The order of the levels of a one-electron model of Lv⁵⁺

In the continuum in three dimensions, H = −½∇² + V(r) in atomic units, with V(r) = −(6 + 110/(1 + 5.2(e^(1.4r) − 1)))/r. The parameters are round model values. A level's label starts with its number of radial nodes plus ℓ + 1. In what order do the bound levels come, as 111 spin-½ particles fill them, and how short a proof does each step have?

Bounds are rounded outwards (lower ones down, upper ones up), and each staircase's heights away from the curve that it bounds, sometimes with an extra margin. Gaps between levels come from the printed numbers.

At a fixed energy ε, w = √r times the radial function obeys w″ = Qw in the variable ln r, with Q = (ℓ + ½)² + 2r²(V − ε). By Sturm's theorem its zeros count the sector's levels below ε, and raising Q can only remove zeros. So a staircase above Q can prove that one level is below ε, and a staircase below Q that the next is above. The table lists consecutive levels from a validated integration, leaving out the deepest, with the running number of states. It then gives the gap to the next level, between the middles of their intervals and relative to the lower one's binding energy, a separating ε, and the fewest steps found for the two staircases, with at most 60 each and round radii.

level | E between | states | gap | ε | steps
5p | −22.85 and −22.84 | 68 | 25% | −19 | 42 + 56
5d | −17.06 and −17.05 | 78 | 44% | −12 | 18 + 17
5f | −9.576 and −9.575 | 92 | 19% | – | none found
6s | −7.710 and −7.709 | 94 | 16% | – | none found
6p | −6.495 and −6.494 | 100 | 32% | −5.4 | 51 + 29
6d | −4.393 and −4.392 | 110 | 40% | −3.5 | 30 + 36
7s | −2.650 and −2.649 | 112 | 13% | – | none found
5g | −2.3148 and −2.3147 | 130 | 3.3% | – | none found
7p | −2.2379 and −2.2378 | 136 | 5.6% | – | none found
6f | −2.114 and −2.113 | 150 | – | – | –
In this model the 111 particles leave one place free in 7s.

One of these pairs of staircases is written out below. On a step of height ±k², let a be k times its length in ln r. Then y = w′/w becomes k(y + k tanh a)/(k + y tanh a) for +k², and k(y − k tan a)/(k + y tan a) for −k². A finite first step starts w at y = k, and the last step adds a zero if it's entered with y < −k. A wall is an infinitely high step, which starts w at zero or ends the count. Each row gives the radius where a step ends, its height (proved in interval arithmetic), a, the new y and the zeros so far. The proof itself uses unrounded a and y.

For 5d < −12, Q = 6.25 − 12r + 24r² − 1100r/(26e^(1.4r) − 21), and a staircase above Q must give at least three zeros:
r | height | a | y | zeros
0.02 | 6.3 | – | 2.510 | 0
0.0295 | 2.2 | 0.5765 | 1.745 | 0
0.039 | 0.6 | 0.2162 | 1.291 | 0
0.048 | −0.8 | 0.1857 | 0.8833 | 0
0.058 | −2 | 0.2676 | 0.4231 | 0
0.07 | −3.2 | 0.3364 | −0.1870 | 0
0.081 | −4.5 | 0.3096 | −0.8907 | 0
0.093 | −5.5 | 0.3240 | −1.924 | 0
0.16 | −6.5 | 1.383 | 5.160 | 1
0.2 | −10.3 | 0.7161 | 0.9866 | 1
0.48 | −11.6 | 2.982 | 1.611 | 2
0.58 | −9.6 | 0.5863 | −0.3324 | 2
0.66 | −7.5 | 0.3539 | −1.407 | 2
0.75 | −4.7 | 0.2771 | −2.482 | 2
0.87 | −0.3 | 0.08129 | −4.006 | 2
1.05 | 7.6 | 0.5184 | −8.751 | 2
1.55 | 37.1 | 2.372 | 6.713 | 3
∞ | wall | – | – | 3

For 5f > −12, Q = 12.25 − 12r + 24r² − 1100r/(26e^(1.4r) − 21), and a staircase below Q must give at most one zero:
r | height | a | y | zeros
0.056 | 3 | – | 1.732 | 0
0.072 | 1.3 | 0.2865 | 1.440 | 0
0.087 | −0.05 | 0.04232 | 1.124 | 0
0.1 | −1.06 | 0.1434 | 0.8426 | 0
0.115 | −2.08 | 0.2016 | 0.4894 | 0
0.13 | −2.94 | 0.2102 | 0.1165 | 0
0.15 | −3.91 | 0.2830 | −0.4508 | 0
0.17 | −4.7 | 0.2713 | −1.119 | 0
0.2 | −5.61 | 0.3849 | −2.570 | 0
0.44 | −7.01 | 2.088 | 0.7715 | 1
0.51 | −6.22 | 0.3682 | −0.1704 | 1
0.57 | −5.11 | 0.2514 | −0.7658 | 1
0.64 | −3.86 | 0.2276 | −1.342 | 1
0.72 | −2.09 | 0.1703 | −1.893 | 1
0.83 | 0.28 | 0.07523 | −2.533 | 1
1 | 4.12 | 0.3782 | −3.277 | 1
∞ | 11.22 | – | k ≈ 3.350 | 1